First hole band in a continuum model of twisted bilayer MoTe₂ at 2.5°

Take a moiré period of 8.1 nm and a mass of 0.6 mₑ, rounded so that a wave p = (h, j), in reciprocal vectors 60° apart, costs 51|p|² = 51(h² + hj + j²) meV. Summing over g = (1, 0), (−1, 1), (0, −1), and with illustrative couplings, one valley's holes see −42 Σ cos(g·r + 75°) in layer 1 and −42 Σ cos(g·r − 75°) in layer 2. Tunnelling out of layer 2 multiplies by −18 Σ exp(iq·r), over q = (−1/3, −1/3), (2/3, −1/3), (−1/3, 2/3). Bloch vector k has p = k + G + K in layer 1 and k + G − K in layer 2, with K = (1/3, 1/3). G is any reciprocal vector. With bands E₁(k) ≤ E₂(k) ≤ …, bound the first one's width W and the gap Δ = min E₂ − max E₁, and test whether the band is topological.

Bounds not marked as approximate are rounded outwards (lower ones down, upper ones up), scaled squared distances up and margins down. Percentages and bounds on W and Δ come from the printed numbers.

The potential is at least −89.1 and the tunnelling at most 54 in norm, so H ≥ 51|p|² − 143.1. Using that on the waves beyond a cutoff, in the Schur complement, gives a lower matrix to set against Ritz's. At Γ and ±K, combine each wave with its turns by 120°, which takes (1, 0) to (−1, 1), and by 240°, weighted by 1, ωᵐ and ω²ᵐ, with ω = exp(2πi/3). H conserves this rotation index m, and the waves with |p|² ≤ 1/3 give these small matrices:

k | m | layer: diagonal entry | size of coupling | lowest level ≤ | with more waves
Γ | 0 | 1: 17 − 42 cos 75° ≈ 6.13; 2: 17 − 42 cos 75° ≈ 6.13 | 36 | −29.87 | [−41.68, −41.67]
Γ | 1 | 1: 17 − 42 cos 195° ≈ 57.57; 2: 17 − 42 cos 195° ≈ 57.57 | 18 | 39.57 | [−9.04, −9.03]
Γ | 2 | 1: 17 − 42 cos 315° ≈ −12.698; 2: 17 − 42 cos 315° ≈ −12.698 | 18 | −30.69 | [−37.62, −37.61]
K | 0 | 1: 17 − 42 cos 75° ≈ 6.13; 2: 0 | 18√3 | −28.26 | [−47.36, −47.35]
K | 1 | 1: 17 − 42 cos 315° ≈ −12.698 | – | −12.69 | [−33.02, −33.01]
K | 2 | 1: 17 − 42 cos 195° ≈ 57.57 | – | 57.57 | [−5.14, −5.13]

Inversion with the layers swapped gives −K the levels of K, with the same m. In the whole zone |k| ≤ 1/√3, and one lower matrix serves for all levels below −30 if the omitted waves lie higher:

waves | omitted waves at least | upper − lower for E₁ and E₂ at the corners
24 | 51(√(13/3) − 1/√3)² − 143.1 ≈ −28 | up to about 918
42 | 51(√(19/3) − 1/√3)² − 143.1 ≈ 49 | up to about 0.68
72 | 51(√(31/3) − 1/√3)² − 143.1 ≈ 212 | up to about 0.0084
108 | 51(√(49/3) − 1/√3)² − 143.1 ≈ 469 | up to about 5.5×10⁻⁵

The symmetry k → −k, the rotations and a mirror with complex conjugation leave 1/12 of the zone, a triangle with corners Γ = (0, 0), M = (1/2, 0) and K = (1/3, 1/3). Cut it into cells, and let μ ≤ E₁ be the lower matrix's least eigenvalue. For any point c, μ − 51|k − c|² is concave in k, so its least value at the corners bounds the whole cell. With rounded entries, four triangles give E₁ ≥ −48.17:

corners | μ there | c | 51 × squared distance to c | least difference
Γ, M, (1/6, 1/6) | −41.68, −47.02, −45.81 | (0.35, 0) | 6.25, 1.15, 1.58 | −48.17
(1/6, 1/6), (1/3, 1/12), K | −45.81, −46.65, −47.36 | (0.32, 0.24) | 2.05, 1.16, 0.52 | −47.88
(1/3, 1/12), (5/12, 1/6), K | −46.65, −47.18, −47.36 | (0.33, 0.24) | 1.23, 0.34, 0.47 | −47.88
(1/3, 1/12), M, (5/12, 1/6) | −46.65, −47.02, −47.18 | (0.45, 0.1) | 0.81, 0.39, 0.17 | −47.46

From above, freeze each cell's lowest state at its centre. Its energy is convex in k, so the corners prove E₁ ≤ −40.24:

corners | frozen state's energy there
Γ, (1/4, 0), (1/12, 1/12) | −40.24, −44.61, −43.38
(1/12, 1/12), (1/4, 0), (1/6, 1/6) | −43.36, −44.76, −45.47
(1/6, 1/6), M, K | −44.96, −45.59, −46.24
(1/4, 0), M, (1/6, 1/6) | −44.99, −46.16, −44.86

E₂ is bounded from below like E₁, after adding to the lower matrix a large multiple of the projector on the centre's lowest state, which has rank one. Conversely, E₁ ≤ −47.35671 at K, E₁ ≥ −41.67112 at Γ and E₂ ≤ −37.61337 at Γ, so Δ ≤ 4.05775 and W ≥ 5.68559. The slack is the distance to that, as a share of it. Now bisect the worst cell repeatedly, each half keeping its parent's bound if that is better. Here the corner values and distances aren't rounded.

triangles, at most | min E₁ ≥ | max E₁ ≤ | min E₂ ≥ | W ≤ | slack | time
4 | −48.09 | −40.24 | −38.55 | 7.85 | 38% | 0.3 s
16 | −47.385 | −41.670 | −37.615 | 5.715 | 0.52% | 1.1 s
64 | −47.35673 | −41.67023 | −37.61411 | 5.68650 | 0.016% | 2.3 s

So 5.68559 ≤ W ≤ 5.68650 and 4.05612 ≤ Δ ≤ 4.05775 meV. The band is isolated, with Δ/W ≥ 0.71, and has m = 0, 0 and 0 at Γ, K and −K. Up to sign, their sum is the Chern number modulo 3, so that is a multiple of 3, perhaps zero.

As the bias (half of which is added to layer 1, and half taken from the last layer) varies from its 0 meV, these are the lowest state's m and the least margin by which it lies below the next:

bias | Γ | K | −K
0 | 0, by 4.0 | 0, by 14 | 0, by 14
5 | 0, by 3.6 | 0, by 17 | 0, by 11
15 | 0, by 1.1 | 0, by 24 | 0, by 6.0
40 | 2, by 5.8 | 0, by 28 | 1, by 3.7
80 | 2, by 13 | 0, by 33 | 1, by 12

So bands 1 and 2 touch at Γ and −K between 15 and 40.